Certified correlations of a spin-(½, ½, 1, ½, ½) Heisenberg strip with five sites, three hexagons and two octagons per cell

Each cell n ∈ ℤ has spins aₙ, bₙ, cₙ, dₙ and fₙ of lengths ½, ½, 1, ½ and ½ (ħ = 1), and

H = Σₙ [−aₙ·bₙ − aₙ·cₙ − bₙ·dₙ − dₙ·bₙ₊₁ + 0.25 (bₙ·fₙ + cₙ·aₙ₊₁ + fₙ·cₙ₊₁)].

Bound the mean of O = aₙ·bₙ, averaged over n, in every ground state, and then other correlations.

Bounds, including those on probabilities, are rounded outwards (lower ones down, upper ones up). Widths and probabilities come from the printed bounds.

The spectrum of O runs from −0.75 to 0.25. A matrix-product state of bond dimension χ = 48 has energy at most U = −1.4815 per cell. A ground state of H is a trial state for H + tΣₙO, so if that operator's energy is at least L(t), then t⟨O⟩ ≥ L(t) − U.

For t = 1, that operator is the sum of the translates of

K = −a₂·c₂ − b₁·d₁ − d₁·b₂ + 0.25 b₁·f₁ + 0.25 c₁·a₂ + 0.25 f₁·c₂.

The lowest sectors of K begin at −1.378 for total spin ½, −1.484 for 3/2 and −1.389 for 5/2. So ⟨O⟩ ≥ (−1.484 + 1.4815)/1 ≥ −0.003.

Averaged over translations, any state's density matrix on the consecutive sites d₁, f₁, a₂, b₂, c₂, d₂, f₂, a₃, b₃, c₃ (written d₁…c₃) has equal marginals on its first and last five spins. Minimizing the energy over all such matrices, at round values of t picked with hindsight from the optimization below, gives:

t | L(t) | ⟨O⟩
−2 | −1.935 | ≤ 0.227
−1 | −1.708 | ≤ 0.227
−0.5 | −1.602 | ≤ 0.241
0.2 | −1.4801 | ≥ 0.007
0.5 | −1.447 | ≥ 0.069
1 | −1.424 | ≥ 0.057

With t optimized for each side, and shown rounded, the interval closes as follows. Each row rests on separate certificates, which are not printed. Widths are fractions of the operator's spectral range.

best cluster tried of each length, by L(0) | L(0) | best t (lower, upper) | ⟨O⟩ | width | time
b₁…c₂ | −1.544 | 0.86, −2.6 | 0.019 to 0.241 | 22% | 0.2 s
c₁…f₂ | −1.533 | 0.736, −1.73 | 0.034 to 0.233 | 20% | 0.3 s
f₁…c₃ | −1.517 | 0.66, −1.8 | 0.064 to 0.231 | 17% | 0.4 s
d₁…c₃ | −1.510 | 0.606, −1.31 | 0.072 to 0.225 | 15% | 1 s

Without any U, d₁…c₃ allows −0.75 to 0.25; with U = −1.379 (χ = 1), −0.042 to 0.25; with U = −1.44 (χ = 2), 0.017 to 0.244; with U = −1.465 (χ = 4), 0.047 to 0.235; with U = −1.4783 (χ = 8), 0.066 to 0.228.

The same method bounds other means. The last two columns, from the density matrix that gives L(0) and from the trial state, are uncertified.

operator | spectral range | proved on d₁…c₃ | width | at L(0) | trial state
aₙ·bₙ | 1 | 0.072 to 0.225 | 15% | 0.162 | 0.170
aₙ·cₙ | 1.5 | 0.392 to 0.5 | 7.2% | 0.472 | 0.475
bₙ·dₙ | 1 | 0.184 to 0.25 | 6.6% | 0.239 | 0.239
bₙ·fₙ | 1 | −0.363 to 0.033 | 40% | −0.170 | −0.162
cₙ·aₙ₊₁ | 1.5 | −0.834 to −0.181 | 44% | −0.620 | −0.475
fₙ·cₙ₊₁ | 1.5 | −0.947 to −0.468 | 32% | −0.799 | −0.803
bₙ·cₙ | 1.5 | 0.015 to 0.413 | 27% | 0.233 | 0.259
cₙ·dₙ | 1.5 | −0.172 to 0.355 | 35% | 0.108 | 0.140
dₙ·fₙ | 1 | −0.344 to 0.021 | 37% | −0.152 | −0.163

These averages over n have consequences. The spins aₙ and cₙ add up to ½ with mean probability 0.0 to 7.2%. The spins cₙ and aₙ₊₁ add up to ½ with mean probability 45.4 to 89.0%. The spins fₙ and cₙ₊₁ add up to ½ with mean probability 64.5 to 96.5%. The signs of ⟨bₙ·fₙ⟩, ⟨cₙ·dₙ⟩ and ⟨dₙ·fₙ⟩ stay open.